Finite-size gap criteria for a 6-state chain with a matrix-product ground state

On an infinite chain with the states |0⟩, |1⟩, |2⟩, |3⟩, |4⟩, |5⟩, Ω has amplitudes ⋯A(s₁)A(s₂)⋯, where
A(0) = [[0,0,0], [1,0,0], [0,−1,0]]
A(1) = [[0,0,1], [0,0,0], [0,0,0]]
A(2) = [[0,1,0], [0,0,1], [0,0,0]]
A(3) = [[0,0,0], [0,0,0], [2,0,0]]
A(4) = [[2,0,0], [0,1,0], [0,0,−1]]
A(5) = [[1,0,0], [0,−2,0], [0,0,1]]
In H = Σhᵢ, each h projects 2 adjacent sites on the kernel of their density matrix in Ω. Bound the bulk gap Δ.

All bounds are rounded outwards (lower ones down, upper ones up). The percentage width comes from the printed bounds, as does the percentage after “at least”, which is rounded down.

The entries of A(s₁)A(s₂) give the 2-site states that occur in Ω:
(1,1): 2|13⟩ + |20⟩ + 4|44⟩ + 2|45⟩ + 2|54⟩ + |55⟩
(1,2): −|10⟩ + |24⟩ − 2|25⟩ + 2|42⟩ + |52⟩
(1,3): −|14⟩ + |15⟩ + |22⟩ + 2|41⟩ + |51⟩
(2,1): 2|04⟩ + |05⟩ + 2|23⟩ + |40⟩ − 2|50⟩
(2,2): |02⟩ − |20⟩ + |44⟩ − 2|45⟩ − 2|54⟩ + 4|55⟩
(2,3): |01⟩ − |24⟩ + |25⟩ + |42⟩ − 2|52⟩
(3,1): −|00⟩ + 4|34⟩ + 2|35⟩ − 2|43⟩ + 2|53⟩
(3,2): −|04⟩ + 2|05⟩ + 2|32⟩ + |40⟩ − |50⟩
(3,3): −|02⟩ + 2|31⟩ + |44⟩ − |45⟩ − |54⟩ + |55⟩
They span 9 of 36 dimensions. Products of length 2 span all 3×3 matrices and 3 sites have exactly 9 zero-energy states. So on any longer stretch those differ only by their end indices, and Ω is the infinite chain's only one. The range of h is the orthogonal complement, spanned by these vectors:
|03⟩; |11⟩; |12⟩; |21⟩; |30⟩; |33⟩
|35⟩ + |43⟩; |35⟩ − |53⟩; |34⟩ + |43⟩ − |53⟩; 2|00⟩ + |35⟩
|01⟩ + |10⟩ + |24⟩; |01⟩ − |24⟩ + |52⟩; |10⟩ − |24⟩ − |25⟩; |10⟩ + |25⟩ + |42⟩ + |52⟩
|45⟩ − |54⟩; |20⟩ − |31⟩ + |44⟩ − |45⟩ − |54⟩ − |55⟩; |02⟩ + 2|13⟩ + |31⟩ − |44⟩; 2|02⟩ − |13⟩ − |20⟩ + |31⟩ + |44⟩ − |55⟩; 2|02⟩ − |13⟩ + 2|20⟩ + |31⟩
|04⟩ + |32⟩ + |50⟩; |04⟩ + |05⟩ − |23⟩ − |40⟩; |05⟩ + |23⟩ − |40⟩ + |50⟩; |05⟩ − |32⟩ + |40⟩ + |50⟩
|14⟩ + |15⟩; |14⟩ + |22⟩; |14⟩ + |51⟩; |14⟩ − |22⟩ + |41⟩

H² is H plus anticommutators, and only those of overlapping terms can be negative. Projectors obey {h₁,h₂} ≥ −c(h₁ + h₂), where c² is the largest eigenvalue x < 1 of h₁h₂. Its distinct blocks with such an x above 0:
On the 16 states connected to |000⟩ h₁ and h₂ have ranks 13 and 13; x = 0.260
On the 38 states connected to |001⟩ h₁ and h₂ have ranks 26 and 26; x = 0.557
On the 33 states connected to |002⟩ h₁ and h₂ have ranks 23 and 23; x = 0.459
On the 8 states connected to |003⟩ h₁ and h₂ have ranks 7 and 7; (841x − 16)(x − 1)⁶ = 0; x = 16/841
On the 27 states connected to |004⟩ h₁ and h₂ have ranks 20 and 20; x = 0.298
On the 16 states connected to |011⟩ h₁ and h₂ have ranks 13 and 13; (x − 1)¹⁰(399424x³ − 97825x² + 1831x − 1) = 0; x = 0.225
On the 27 states connected to |012⟩ h₁ and h₂ have ranks 20 and 20; x = 0.371
On the 33 states connected to |014⟩ h₁ and h₂ have ranks 23 and 23; x = 0.522
On the 8 states connected to |114⟩ h₁ and h₂ have ranks 7 and 7; (64x − 1)(x − 1)⁶ = 0; x = 1/64
So c ≤ 0.747: H² ≥ (1 − 2c)H has coefficient −0.494 and fails.

Finite-size criteria. Let εₘ be the least nonzero level of m consecutive terms. Here ε₃ ≥ 0.1900, so for weights wⱼ the translates of (Σwⱼhⱼ)² sum to at least ε₃(Σwⱼ)²H/3, by Cauchy–Schwarz. That sum counts the products of terms n apart with weight qₙ = Σwⱼwⱼ₊ₙ. Compared with q₁H², it lacks only products of commuting terms, which are ≥ 0, and h² = h bounds its excess.
Knabe's flat weights: w = (1, 1, 1), q = (3, 2, 1), so 2H² + H ≥ (3²/3)·0.1900H, which is empty unless ε₃ > 1/3.
Gosset and Mozgunov's j(m + 1 − j): w = (3, 4, 3), q = (34, 24, 9), so 24H² + 10H ≥ (10²/3)·0.1900H, which is empty unless ε₃ > 3/10.

The transfer map E(X) = ΣA(s)XA(s)ᵀ is [[5,1,1], [1,5,1], [4,1,2]] on X₁₁,X₂₂,X₃₃, [[0,1], [−1,−3]] on X₁₂,X₂₃ (likewise transposed) and −1 on X₁₃ (likewise transposed). From (x + 1)²(x − 1)(x − 4)(x − 7)(x² + 3x + 1)² = 0 its top eigenvalue is λ = 7, with left eigenvector L = diag(3, 2, 1) and right R = diag(1, 1, 1). The next in modulus is 4, so the correlation length is 1.79.

One site has density matrix [[3,0,0,0,0,0], [0,3,0,0,0,0], [0,0,5,0,0,0], [0,0,0,4,0,0], [0,0,0,0,15,1], [0,0,0,0,1,12]]/42. A single mode Σₓe^(ikx)(Oₓ − ⟨O⟩)Ω is orthogonal to Ω, so Δ is at most its energy f/S, where f and S are the Fourier sums over all x of ⟨O₀†HOₓ⟩ and of the connected Cₓ = ⟨O₀†Oₓ⟩. Cₓ and S come from unrounded values. The 9 best distinct bounds from the |s⟩⟨t|, with k the best multiple of π/2 or π/3 for each O:
O | ⟨O⟩ | C₀, C₁, C₂ | f | k | S | Δ ≤
|2⟩⟨1| | 0 | 1/14, 0, −1/686 | 0.08626 + (90/3871) cos k | π | 27/406 | 0.948
|2⟩⟨5| | 0 | 2/7, −5/147, 1/294 | 0.3403 + 0.006896 cos k | π | 221/609 | 0.919
|4⟩⟨1| | 0 | 1/14, −1/49, 1/343 | 0.0840 − 0.0246 cos k | π | 5/42 | 0.913
|4⟩⟨3| | 0 | 2/21, −4/147, 4/1029 | 0.1098 − 0.03285 cos k | π | 10/63 | 0.899
|4⟩⟨4| | 5/14 | 45/196, 9/196, 27/1372 | 0.3105 + 0.02220 cos k | 0 | 20/49 | 0.816
|4⟩⟨5| | 1/42 | 503/1764, 125/1764, 0.0354 | 0.365 + 0.0158 cos k | 0 | 778/1323 | 0.648
|5⟩⟨2| | 0 | 5/42, −5/147, 1/294 | 0.1309 − 0.03407 cos k | π | 239/1218 | 0.841
|5⟩⟨4| | 1/42 | 629/1764, 125/1764, 0.0354 | 0.5067 + 0.02210 cos k | 0 | 0.6595 | 0.802
|5⟩⟨5| | 2/7 | 10/49, 2/49, 8/343 | 0.2773 − 0.02378 cos k | 0 | 58/147 | 0.643
Optimizing a plane wave of one tensor B that replaces the A's on 1, 2 sites (45, 270 parameters, 0.3 s) gives Δ ≤ 0.112, 0.102 at k = 0.

The lower bounds from each length follow, but no length makes a finite-size criterion positive. A semidefinite program also finds a γ for which H² − γH splits into positive m-term pieces and positive distant products, so Δ ≥ γ.
m | largest matrix | εₘ ≥ | unknowns in the program | γ | seconds
2 | 38 | 0.2535 | 61 | fails (≈ −0.19) | 0.1
3 | 196 | 0.1900 | 2678 | 0.0707 | 9.9

So 0.0707 ≤ Δ ≤ 0.102, a width of 31% of the upper bound. The level ε₃ exceeds Δ by at least 86%.